Extending a lower bound as orbitals are added: two C–C σ bonds and two lone pairs of serine with its O1–C2–C3–N dihedral at 150°

Serine (C₃H₇NO₃, SMILES OCC(N)C(=O)O, with its heavy atoms numbered from the left), turned about its C2–C3 bond so that the dihedral O1–C2–C3–N is 150° (from 173°). Bond lengths in Å: C2–C3 1.55; C3–C5 1.52. We keep 8 electrons in 6 localized RHF/6-31G orbitals, and freeze the other 48. Filled in the mean field: 1 = σ(C3–C5), 2 = σ(C2–C3), 3 = p(O1), 4 = sp(N). Empty: 5 = σ*(C2–C3), 6 = σ*(C3–C5).

Let a_p and b_p remove an up and a down electron from orbital p, and E_pq = a_p†a_q + b_p†b_q. Then H = Σ h_pq E_pq + ½ Σ (pq|rs) (E_pq E_rs − δ_qr E_ps) is defined by these rounded integrals, with h_pq = h_qp and (pq|rs) = (qp|rs) = (rs|pq). Any others are set to zero. That can drop small repulsion integrals. With that and the rounding, this H is only a model of the active space. Energies are in millihartree.
h11 = −3234, h22 = −3281, h33 = −2488, h44 = −2488, h55 = −2388, h66 = −2274, h12 = −144, h13 = −10, h14 = −6, h15 = 49, h16 = −225, h23 = 24, h24 = 56, h25 = 166, h26 = −42, h34 = 12, h35 = 37, h36 = −5, h45 = −45, h46 = −6, h56 = 19
(11|11) = 710, (11|22) = 402, (11|33) = 192, (11|44) = 265, (11|55) = 401, (11|66) = 640, (22|22) = 681, (22|33) = 277, (22|44) = 252, (22|55) = 617, (22|66) = 419, (33|33) = 759, (33|44) = 138, (33|55) = 286, (33|66) = 192, (44|44) = 711, (44|55) = 261, (44|66) = 269, (55|55) = 607, (55|66) = 421, (66|66) = 628
(12|12) = 17, (15|15) = 17, (16|16) = 155, (25|25) = 152, (26|26) = 19, (45|45) = 10, (56|56) = 22
(11|12) = 16, (11|16) = −24, (11|25) = −92, (11|26) = 30, (11|35) = −16, (11|45) = 11, (11|56) = −14, (22|12) = 20, (22|15) = −27, (22|16) = 86, (22|35) = −23, (22|45) = 32, (22|56) = −12, (33|16) = 14, (33|25) = 44, (33|35) = 45, (33|45) = 14, (44|16) = 32, (44|25) = −39, (44|45) = −52, (44|46) = −15, (44|56) = 15, (55|12) = 13, (55|15) = −20, (55|16) = 93, (55|35) = −22, (55|45) = 30, (66|12) = 11, (66|23) = 10, (66|25) = −104, (66|26) = 21, (66|35) = −17, (66|45) = 12
(12|15) = −15, (12|26) = 14, (12|56) = −15, (15|26) = −13, (15|56) = 17, (16|25) = −42, (23|25) = −11, (24|25) = 14, (26|56) = −18

We have numbered the empty orbitals roughly in order of falling occupation, from a preliminary diagonalization of the whole active space. We begin with orbitals 1 to 5, dropping every term of H that has another, and then bring back orbital 6. H, E₀, the operators and the sums over orbitals always refer to the orbitals kept so far.

E₀ is the lowest energy of this finite-basis H for 8 electrons with total spin 0. ⟨H⟩ is linear in the moments γ_pq = ⟨E_pq⟩ and Γ(pq|rs) = ⟨E_pq E_rs⟩ − δ_qr γ_ps, the spin-free one- and two-electron reduced density matrices (RDMs). As H is real, we can take the state to be real, with γ_pq = γ_qp and Γ(pq|rs) = Γ(rs|pq) = Γ(qp|sr). Minimizing ⟨H⟩ over all values of the moments that meet a chosen set of necessary conditions is a semidefinite program, and gives a lower bound (the variational 2-RDM method, or bootstrap).

Our operators are the excitations E_pq, the triplet excitations M_pq = √6 b_p†a_q, the singlet pairs S_pq = b_q a_p + b_p a_q, the triplet pairs T_pq = √6 a_q a_p, the hole pairs S† and T†, and c_p = √2 a_p and c†. The square roots only clear fractions. Averaging a state over all directions of its spin leaves γ and Γ unchanged, so we always do so, for trial states too. Then γ and Γ determine the averages of our operators' products. Normal ordering gives
⟨E_pq†E_rs⟩ = δ_pr γ_qs + Γ(qp|rs)
⟨M_pq†M_rs⟩ = 3δ_pr γ_qs − Γ(qp|rs) − 2Γ(qs|rp)
⟨S_pq†S_rs⟩ = Γ(pr|qs) + Γ(ps|qr)
For holes, add 2δ_pq w_rs + 2δ_rs w_pq − δ_ps w_rq − δ_rq w_ps to each Γ(pq|rs), where w = δ − γ.

The N-representability conditions that we impose are:
- Sum rules, two for the number of electrons and one for the total spin: Σ γ_pp = 8, Σ_r Γ(pq|rr) = 7γ_pq and Σ_r Γ(pr|rq) = −2γ_pq.
- Box bounds: 0 ≤ γ_pp ≤ 2, 0 ≤ Γ(pp|qq) ≤ 4, and any other γ is within ±1 and Γ within ±2.
- ⟨A†A⟩ ≥ 0 for each single operator A above.
- The square O†O has ⟨O†O⟩ ≥ 0 for every real combination O of the operators in a chosen basis, so that their moment matrix ⟨A†B⟩ is positive semidefinite. It has a block for each type of operator, and the constant 1 counts as type E. Complete blocks give the P (S, T), Q (S†, T†) and G (E, M) conditions. With only two holes, as at the start, Q alone would already be exact.

This H is small enough to diagonalize, so we do that first. To make a trial state, we take the main kets of the exact lowest state, and optimize and round their amplitudes. This trial state, which we don't normalize, gives an upper bound. In its kets, pq creates the singlet pair a_p†b_q† + a_q†b_p†, and pp creates a_p†b_p†.
ψ = 500|11 22 33 44⟩ − 43|11 33 44 55⟩ − 9|11 22 35 44⟩ − 4|11 25 33 44⟩ − 3|11 22 33 45⟩ + 3|15 22 33 44⟩ − 3|22 33 44 55⟩ − 2|11 22 33 55⟩ − 2|12 33 44 55⟩
Its energy is U ≈ −14064.932, and its correlation energy, counted from its first ket, is 13.9. The orbitals hold 2.00, 1.99, 2.00, 2.00 and 0.02 electrons, each rounded separately. By the gap we mean U minus the lower bound, and by a gain or loss a rise or fall of the lower bound. We also solve with complete blocks beforehand, and use that bound and E₀ to judge our progress and decide when to stop.

We start with the operators that come nearest to annihilating ψ, those whose ⟨A†A⟩ in ψ is under 0.7 times its average over all states with this number and spin:
Block E: all but the constant, E11, E22, E33, E44, E51, E52, E53 and E54
Block M: all but M51, M52, M53 and M54
Block S: S15, S25, S35, S45, S55
Block S†: all but S55†
Block T: T15, T25, T35, T45
Block c: c5
Block c†: all but c5†
The bound is then −14469.

At each step we look for single operators or small groups that would rule out the current minimizer, and shortlist them, mainly by cheap estimates that use ψ. We try each candidate by solving again, and keep the one that raises the bound most per operator. Those that we show or work through are picked afterwards: the winner, and a sample that favours large gains and violations. Choices are made before rounding, and ties or very near ties are broken arbitrarily. Gains, losses and computed bounds follow from the rounded gaps, so a very small gain or loss shows as zero. Moments, matrix entries, weights and other diagnostics are each rounded from unrounded values, so they can disagree in the last digits, or show as zero when small. Numbers are computed in floating point unless they are called proved. Proved bounds are rounded outwards, and the windows between them come from the printed numbers, as do percentages. By the minimizer we mean the optimal moments, taken near their analytic centre if they aren't unique.

The dual solution is a certificate: it writes ⟨H⟩ as the bound plus nonnegative terms, such as weighted squares. A term's slack is its value in ψ, so the slacks add up to the gap and show where the bound, or ψ, falls short. In a tight certificate, an operator's square can therefore have a large weight only if the operator nearly annihilates ψ. A certificate's split into squares isn't unique, so squares that we quote in different places can come from different splits.

Step 1. The gap is 404. We try 41 candidates, and show 8.
Terms with most slack, taking at most one from each block: 152(2 + Γ(25|25)) has 278.
(a) The minimizer has Γ(25|25) = −2 (−0.17 in ψ; coefficient 152 in ⟨H⟩, counting every term with this moment), γ22 = 2, γ55 = 0 and Γ(25|52) = 0. For O = E25 + 0.6 E52,
⟨O†O⟩ = [γ55 + Γ(25|52)] + 0.36[γ22 + Γ(25|52)] + 1.2Γ(25|25) = 0.00 + 0.72 − 2.40 = −1.68, against 0.52 in ψ.
Adding E52 would constrain Γ(25|25) and γ25, whose box-bound terms have slack 278 + 3 = 281. It gains 340.
(b) The minimizer has Γ(15|15) = −2 (−0.01 in ψ; coefficient 17 in ⟨H⟩), γ11 = 2, Γ(11|11) = 2, Γ(12|12) = 0, Γ(22|22) = 2 and Γ(55|55) = 0. For O = S11† + S22† + S55†,
⟨O†O⟩ = [4 − 4γ11 + 2Γ(11|11)] + [4 − 4γ22 + 2Γ(22|22)] + [4 − 4γ55 + 2Γ(55|55)] + 4Γ(12|12) + 4Γ(15|15) + 4Γ(25|25) = 0.00 + 0.00 + 4.00 + 0.00 − 8.00 − 8.00 = −12.00, against 3.3 in ψ.
Adding S55† would constrain Γ(25|25), Γ(15|15), Γ(45|45), γ35 and 3 more, whose box-bound terms have slack 278 + 34 + 20 + 7 + 7 = 346. It gains 404.
Gains from other candidates: M51 → 93; M52 → 350; M54 → 79; S13 → 39; S22 → 302; S33 → 29.
We keep S55†, which puts a singlet pair into σ*(C2–C3). To see why S22† and S55† go together, note that S22†|11 33 44 55⟩ = S55†|11 22 33 44⟩. These kets have amplitudes −43 and 500 in ψ, so they cancel in S22† + 0.086 S55†. Its square averages to 0 in ψ, against 0.029 for S22† alone. The new certificate has S55† in the square of S22† − 0.2 S35† + 0.11 S11† + 0.09 S55† + …, with weight 413, and its cross terms with S55† supply all of the coefficient 152 of Γ(25|25) in ⟨H⟩.

With 1 operator added, the gap is 0.044. We stop here, and accept this gap against the 0.044 that complete blocks would leave. We try removing each operator in turn, and drop 31 that add little. We keep these, with a gap of 0.047:
Complete blocks: S†
Block E: E12, E15, E21, E25, E31, E32
Block M: all but M13, M14, M23, M34, M43, M44, M51, M52, M53 and M54

The sum-of-squares certificate for the conditions that we chose, rounded to rational numbers and verified in exact arithmetic, proves E₀ ≥ −14064.979.

With the trial state, we have proved −14064.979 ≤ E₀ ≤ −14064.931, a window of 0.048, or 0.35% of ψ's correlation energy. Our earlier diagonalization gave E₀ ≈ −14064.975, so the lower bound is off by 0.004 and the upper by 0.044.

Now bring back orbital 6, σ*(C3–C5). That can lower E₀, so the last lower bound need not hold.

As before, we first diagonalize H, solve with complete blocks, and make a trial state:
ψ = 500|11 22 33 44⟩ − 42|11 33 44 55⟩ − 40|22 33 44 66⟩ + 12|11 22 33 46⟩ − 9|11 22 35 44⟩ − 8|11 26 33 44⟩ − 5|12 33 44 56⟩ + 5|16 25 33 44⟩ − 4|11 25 33 44⟩ + 4|33 44 55 66⟩ − 3|11 33 44 66⟩ − 3|22 33 44 55⟩ − 2|11 22 33 45⟩ − 2|11 22 33 55⟩ + 2|11 22 36 44⟩ − 2|12 33 44 55⟩ − 2|12 33 44 66⟩ + 2|15 22 33 44⟩
Its energy is U ≈ −14081.245, and its correlation energy, counted from its first ket, is 30. The orbitals hold 1.99, 1.98, 2.00, 2.00, 0.02 and 0.02 electrons, each rounded separately.

With the basis that we have, the bound is −16856.

No operator in the basis acts on the new orbital yet. So for as long as box bounds account for over 30% of the gap, we try whole classes of operators that do, and keep the class that gains most per operator if it closes at least a fifth of the gap. The gap is 2775.
Slack in each block or other part of the certificate, leaving out any that rounds to zero: box bounds 2758, single operators 4, M 6, S† 7.
The off-diagonal moments that lower the minimizer's energy most, relative to ψ, are Γ(16|55) = −2 (0.00 in ψ; coefficient 186 in ⟨H⟩), Γ(16|22) = −2 (0.00 in ψ; coefficient 172 in ⟨H⟩), Γ(16|16) = −2 (−0.16 in ψ; coefficient 155 in ⟨H⟩) and γ16 = 0.57 (0.00 in ψ; coefficient −450 in ⟨H⟩).
add | gain
E16, E26, E36, E46, E56 | 615
E16, E26, E36, E46, E56, E61, E62, E63, E64, E65, E66 | 1618
E61, E62, E63, E64, E65 | 557
M16, M26, M36, M46, M56 | 1654
M16, M26, M36, M46, M56, M61, M62, M63, M64, M65, M66 | 2731
M61, M62, M63, M64, M65 | 1482
S16, S26, S36, S46, S56, S66 | 206
S16†, S26†, S36†, S46†, S56†, S66† | 1688
T16, T26, T36, T46, T56 | 112
T16†, T26†, T36†, T46†, T56† | 106
We keep M16, M26, M36, M46 and M56.

The gap is 1121.
Slack by part: box bounds 1097, single operators 2, M 12, S† 10.
Terms with most slack: 155(2 + Γ(16|16)) has 285; 137(2 + Γ(16|55)) has 274.
Off the diagonal, the energy is lowered most by Γ(16|55) = −2 (0.00 in ψ; coefficient 186 in ⟨H⟩), Γ(16|22) = −2 (0.00 in ψ; coefficient 172 in ⟨H⟩) and Γ(16|16) = −2 (−0.16 in ψ; coefficient 155 in ⟨H⟩).
add | gain
E16, E26, E36, E46, E56 | 4
E16, E26, E36, E46, E56, E61, E62, E63, E64, E65, E66 | 1051
E61, E62, E63, E64, E65 | 492
M61, M62, M63, M64, M65 | 1007
M61, M62, M63, M64, M65, M66 | 1077
S16, S26, S36, S46, S56, S66 | 359
S16†, S26†, S36†, S46†, S56†, S66† | 963
T16, T26, T36, T46, T56 | 1
T16†, T26†, T36†, T46†, T56† | 1
We keep M61, M62, M63, M64 and M65.

The gap is 113.9.
Slack by part: box bounds 59, single operators 1, E 1, M 43, S† 10.
Off the diagonal, the energy is lowered most by Γ(16|25) = 0.76 (0.06 in ψ; coefficient −84 in ⟨H⟩), Γ(44|46) = 2 (0.05 in ψ; coefficient −30 in ⟨H⟩) and Γ(16|16) = −0.35 (−0.16 in ψ; coefficient 155 in ⟨H⟩).
add | gain
E16, E26, E36, E46, E56 | 11.1
E16, E26, E36, E46, E56, E61, E62, E63, E64, E65, E66 | 91.8
E61, E62, E63, E64, E65 | 15.8
M66 | 70.2
S16, S26, S36, S46, S56, S66 | 62.4
S16†, S26†, S36†, S46†, S56†, S66† | 78.0
T16, T26, T36, T46, T56 | 4.1
T16†, T26†, T36†, T46†, T56† | 3.5
We keep M66, which flips the spin in σ*(C3–C5).

In tables, O combines the new operators, and perhaps some already in the basis, so that its square has a negative average at the minimizer.

Steps 1 to 3, showing only what we keep:
step | gap | add | O | ⟨O†O⟩ | in ψ | gain
1 | 43.7 | E61 | E25 − 0.4 E61 | −0.30 | 0.29 | 16.6
2 | 27.12 | E52 | E25 + 0.1 E52 − 0.1 E61 | −0.026 | 0.011 | 5.53
3 | 21.59 | M52 | M16 − M25 + 0.2 M52 − 0.2 M61 | −0.18 | 0.14 | 4.88

If a square averages to −v at the minimizer, forcing it up to zero should raise the bound by about kv²/2, where k is its stiffness. A new operator often gains more than that, since it allows other squares too. One extra solve gives the stiffness of every square: 1/k = gᵀ(∇²Φ)⁻¹g, where g is the gradient of that average with respect to the independent moments, and Φ = −μ Σ log det is the interior-point solver's barrier, summed over the blocks and scalar inequalities, at the central path's point with μ = gap/200. These estimates can be a poor guide, so we leave them out at steps where box bounds account for much of the gap.

Step 4. The gap is 16.71. We try 30 candidates, and show 11.
Terms with most slack: the square of M56 + 0.66 M55 + 0.63 M11 + 0.56 M26 + … with weight 50 has 4.1; the square of E25 − 0.13 E12 + 0.12 E21 + 0.1 E15 + … with weight 349 has 2.5; the square of S22† + 0.35 S11† − 0.29 S35† + 0.28 S23† + … with weight 91 has 1.1.
(a) The minimizer has Γ(16|25) = 0.16 (0.06 in ψ; coefficient −84 in ⟨H⟩) and Γ(16|16) = −0.23 (−0.16 in ψ; coefficient 155 in ⟨H⟩). For A = E16, B = E25, C = E52 and D = E61,
⟨A†A⟩ = γ66 + Γ(16|61) = 0.029
⟨A†B⟩ = Γ(16|52) = −0.003, ⟨B†B⟩ = γ55 + Γ(25|52) = 0.035
⟨A†C⟩ = Γ(16|25) = 0.16, ⟨B†C⟩ = Γ(25|25) = −0.20, ⟨C†C⟩ = γ22 + Γ(25|52) = 1.97
⟨A†D⟩ = Γ(16|16) = −0.23, ⟨B†D⟩ = Γ(16|25) = 0.16, ⟨C†D⟩ = Γ(16|52) = 0.00, ⟨D†D⟩ = γ11 + Γ(16|61) = 1.97
So O = A − 0.8B − 0.2C + 0.2D has ⟨O†O⟩ = −0.057, against 0.040 in ψ.
Adding E16 would give the enlarged matrix the lowest eigenvalue −0.044, whose eigenvector's square has stiffness 2300, which suggests a gain of 2.2. It gains 4.17.
(b) The minimizer has Γ(33|46) = 0.36 (0.09 in ψ; coefficient 0 in ⟨H⟩), γ44 = 2.00, γ46 = 0.080, γ66 = 0.03, Γ(33|44) = 3.98, Γ(33|66) = 0.06, Γ(34|43) = −1.99, Γ(34|63) = −0.18 and Γ(36|63) = −0.03. For O = M34 + M36,
⟨O†O⟩ = [3γ44 − 2Γ(33|44) − Γ(34|43)] + [3γ66 − 2Γ(33|66) − Γ(36|63)] + 2[3γ46 − 2Γ(33|46) − Γ(34|63)] = 0.03 + 0.00 − 0.60 = −0.57, against 0.002 in ψ.
Adding M34 would give eigenvalue −0.35 and stiffness 4.5, so we expect 0.28. It gains 0.83.
Gains from other candidates: E46 → 0.06; E66 → 0.54; M43 → 1.02; M51 → 1.53; S22, S55 and S66 → 1.19; S26† → 0.62; S36† → 0.44; S66† → 3.93; T34†, T36† and T46† → 0.82.
We keep E16, which moves an electron from σ*(C3–C5) to σ(C3–C5). Note that E16|22 33 44 66⟩ = E61|11 22 33 44⟩. These kets have amplitudes −40 and 500 in ψ, so they cancel in E16 + 0.08 E61. Its square averages to 0.0018 in ψ, against 0.015 for E16 alone. The new certificate has E16 in the square of E16 − 0.24 E25 + 0.12 E61 − 0.08 E12 + …, with weight 301, and its cross terms with E16 supply 69 of the coefficient 155 of Γ(16|16) in ⟨H⟩.

Step 5. The gap is 12.54. We try 31 candidates, and show 12.
Slack by part: single operators 0.7, E 1.0, M 9.1, S† 1.7.
(a) The minimizer has Γ(36|44) = 0.52 (0.02 in ψ; coefficient 0 in ⟨H⟩), γ33 = 2.00, γ36 = 0.07, γ66 = 0.03, Γ(33|44) = 3.98, Γ(34|43) = −1.99, Γ(34|46) = −0.26, Γ(44|66) = 0.05 and Γ(46|64) = −0.02. For O = M43 + M46,
⟨O†O⟩ = [3γ33 − 2Γ(33|44) − Γ(34|43)] + [3γ66 − 2Γ(44|66) − Γ(46|64)] + 2[3γ36 − Γ(34|46) − 2Γ(36|44)] = 0.03 + 0.01 − 1.14 = −1.10, against less than 0.01 in ψ.
Adding M43 would give eigenvalue −0.57 and stiffness 2.3, so we expect 0.37. It gains 0.74.
(b) The minimizer has Γ(26|26) = −0.13 (−0.01 in ψ; coefficient 19 in ⟨H⟩) and Γ(11|11) = 1.957 (1.985 in ψ). For A = S11†, B = S22†, C = S66† and D = S55†,
⟨A†A⟩ = 4 − 4γ11 + 2Γ(11|11) = 0.020
⟨A†B⟩ = 2Γ(12|12) = 0.013, ⟨B†B⟩ = 4 − 4γ22 + 2Γ(22|22) = 0.04
⟨A†C⟩ = 2Γ(16|16) = −0.42, ⟨B†C⟩ = 2Γ(26|26) = −0.27, ⟨C†C⟩ = 4 − 4γ66 + 2Γ(66|66) = 3.93
⟨A†D⟩ = 2Γ(15|15) = −0.16, ⟨B†D⟩ = 2Γ(25|25) = −0.41, ⟨C†D⟩ = 2Γ(56|56) = −0.01, ⟨D†D⟩ = 4 − 4γ55 + 2Γ(55|55) = 3.90
So O = A + 0.8B + 0.2C + 0.1D has ⟨O†O⟩ = −0.090, against 0.056 in ψ.
Adding S66† would give eigenvalue −0.057 and stiffness 1600, so we expect 2.6. It gains 3.12.
Gains from other candidates: E36 → 0.10; E41 → 0.14; E56 → 1.47; M14 → 0.27; M23 → 0.41; M34 → 0.63; S22, S55 and S66 → 1.10; S16† → 1.95; T34†, T36† and T46† → 0.66; T34† and T46† → 0.46.
We keep S66†, which puts a singlet pair into σ*(C3–C5). Note that S11†|22 33 44 66⟩ = S66†|11 22 33 44⟩. These kets have amplitudes −40 and 500 in ψ, so they cancel in S11† + 0.08 S66†. Its square averages to 0.00017 in ψ, against 0.026 for S11† alone. The new certificate has S66† in the square of S11† + 0.32 S22† + 0.25 S12† + 0.1 S66† + …, with weight 118, and its cross terms with S66† supply 48 of the coefficient 155 of Γ(16|16) in ⟨H⟩.

Step 6. The gap is 9.42. We try 30 candidates, and show 13.
Terms with most slack: the square of M22 + M66 + 0.88 M55 + 0.78 M56 + … with weight 46 has 2.0; the square of S22† + 0.95 S11† + 0.68 S25† + 0.5 S23† + … with weight 61 has 0.7; the square of E16 − 0.32 E25 − 0.13 E12 + 0.11 E61 + … with weight 291 has 0.7.
(a) The minimizer has Γ(33|46) = 0.31 (0.09 in ψ; coefficient 0 in ⟨H⟩). For A = M34 and B = M36,
⟨A†A⟩ = 3γ44 − 2Γ(33|44) − Γ(34|43) = 0.01
⟨A†B⟩ = 3γ46 − 2Γ(33|46) − Γ(34|63) = −0.27, ⟨B†B⟩ = 3γ66 − 2Γ(33|66) − Γ(36|63) = 0.00
So O = A + B has ⟨O†O⟩ = −0.53, against 0.002 in ψ.
Adding M34 would give eigenvalue −0.32 and stiffness 3.2, so we expect 0.16. It gains 0.72.
(b) The minimizer has Γ(11|22) = 3.921 (3.942 in ψ) and Γ(15|26) = 0.07 (0.00 in ψ; coefficient −26 in ⟨H⟩). For A = S12†, B = S35† and C = S56†,
⟨A†A⟩ = 2 − γ11 − γ22 + Γ(11|22) + Γ(12|21) = 0.010
⟨A†B⟩ = Γ(13|25) + Γ(15|23) = 0.002, ⟨B†B⟩ = 2 − γ33 − γ55 + Γ(33|55) + Γ(35|53) = 0.003
⟨A†C⟩ = Γ(15|26) + Γ(16|25) = 0.166, ⟨B†C⟩ = −γ36 + Γ(35|56) + Γ(36|55) = −0.07, ⟨C†C⟩ = 2 − γ55 − γ66 + Γ(55|66) + Γ(56|65) = 1.98
So O = A − 0.7B − 0.1C has ⟨O†O⟩ = −0.015, against 0.0093 in ψ.
Adding S56† would give eigenvalue −0.018 and stiffness 3500, so we expect 0.57. It gains 1.43.
Gains from other candidates: E11 → 0.20; E22 → 0.21; E56 → 0.85; M13 → 0.61; M43 → 0.81; M51 → 0.66; S11, S55 and S66 → 0.86; S11 and S66 → 0.59; S16† → 1.34; S36† → 0.75; T34† and T46† → 0.53.
We keep S56†, which puts a singlet pair into σ*(C2–C3) and σ*(C3–C5). The new certificate has S56† in the square of S12† + 0.78 S25† − 0.36 S35† − 0.11 S56† + …, with weight 98, and its cross terms with S56† supply −22 of the coefficient −84 of Γ(16|25) in ⟨H⟩.

Step 7. The gap is 7.99. We try 31 candidates, and show 8.
add | lowest eigenvector of the enlarged matrix | eigenvalue −v | eigenvector's square in ψ | k | kv²/2 | gain
E14 | 0.8 E16 − 0.6 E14 + 0.07 E61 − 0.05 E12 + … | −0.019 | 0.0048 | 69 | 0.01 | 0.05
E65 | 0.7 E12 − 0.6 E65 + 0.3 E32 + 0.1 E31 + … | −0.0091 | 0.0062 | 4700 | 0.19 | 0.34
M34 | 0.7 M34 + 0.7 M36 − 0.07 M24 − 0.06 M66 + … | −0.093 | 0.0069 | 2.5 | 0.01 | 0.16
M43 | 0.7 M43 + 0.7 M46 + 0.03 M63 + 0.03 M41 + … | −0.18 | 0.001 | 3.5 | 0.06 | 0.27
M51 | 0.4 M26 − 0.4 M31 + 0.4 M25 + 0.05 M51 + … | −0.014 | 0.013 | 1800 | 0.18 | 0.43
S11, S25, S66 | 0.9 S66 − 0.4 S25 + 0.09 S11 | −0.017 | 0.0012 | 4600 | 0.66 | 0.69
S16† | 0.7 S16† − 0.5 S34† + 0.3 S14† + 0.3 S13† + … | −0.064 | 0.0014 | 28 | 0.06 | 0.90
S36† | 0.7 S36† − 0.7 S34† + 0.1 S11† − 0.06 S22† + … | −0.030 | 0.0003 | 17 | 0.01 | 0.17
We keep S16†, which puts a singlet pair into σ(C3–C5) and σ*(C3–C5). Since S16† puts an electron into the nearly full σ(C3–C5), it nearly annihilates ψ, and its square averages to only 0.0019 there. The new certificate has S16† in the square of S16† − 0.33 S25† − 0.23 S11† + 0.04 S14† + …, with weight 130, and its cross terms with S16† supply −9.3 of the coefficient −12 of γ46 in ⟨H⟩.

Steps 8 to 13, showing only what we keep:
step | gap | add | O | ⟨O†O⟩ | in ψ | gain
8 | 7.09 | M51 | M31 − 0.7 M25 − 0.4 M26 + 0.3 M55 + 0.08 M52 − 0.05 M51 | −0.0061 | 0.0052 | 0.44
9 | 6.65 | S11, S66 | S66 + 0.1 S11 | −0.020 | 0.0019 | 0.72
10 | 5.93 | E56 | E21 − E56 | −0.025 | 0.013 | 0.77
11 | 5.16 | S55 | S66 + 0.6 S55 + 0.1 S11 | −0.018 | 0.014 | 0.38
12 | 4.78 | S22 | S55 + 0.7 S66 + 0.1 S11 + 0.1 S22 | −0.015 | 0.0069 | 0.35
13 | 4.43 | M53 | M45 + 0.4 M33 − 0.2 M55 − 0.03 M53 − 0.01 M52 | −0.0036 | 0.0029 | 0.37

With 25 operators added, the gap is 4.06. We stop here to keep the program small. We try removing each operator in turn, and drop E12, E15, E31 and E32, which add little. The gap is then 4.19.

The sum-of-squares certificate for the conditions that we chose, rounded to rational numbers and verified in exact arithmetic, proves E₀ ≥ −14085.44. These are some of its main squares:
weight | operator | slack
346 | E16 − 0.22 E25 + 0.09 E61 − 0.06 E52 + … | 0.28
148 | S22† + 0.26 S12† − 0.15 S23† + 0.13 S45† + … | 0.03
89 | M25 + 0.8 M33 + 0.23 M11 − 0.19 M55 + … | 0.35
80 | S66 + 0.17 S55 + 0.09 S11 + … | 0.04
77 | S55 + 0.09 S22 + … | 0.04
Since E16 puts an electron into the nearly full σ(C3–C5), it nearly annihilates ψ, and its square averages to only 0.015 there.

With the trial state, we have proved −14085.44 ≤ E₀ ≤ −14081.24, a window of 4.20, or 14% of ψ's correlation energy. Our earlier diagonalization gave E₀ ≈ −14081.38, so the lower bound is off by 4.06 and the upper by 0.14.

Here is a summary, with the gaps that complete blocks would leave, alone and with the T1 and T2 conditions (⟨O†O + OO†⟩ ≥ 0 for every cubic O):
orbitals | operators kept | gap | with P, Q and G | with T1 and T2 too
5 | 36 | 0.047 | 0.044 | 0.044
6 | 57 | 4.19 | 1.095 | 0.136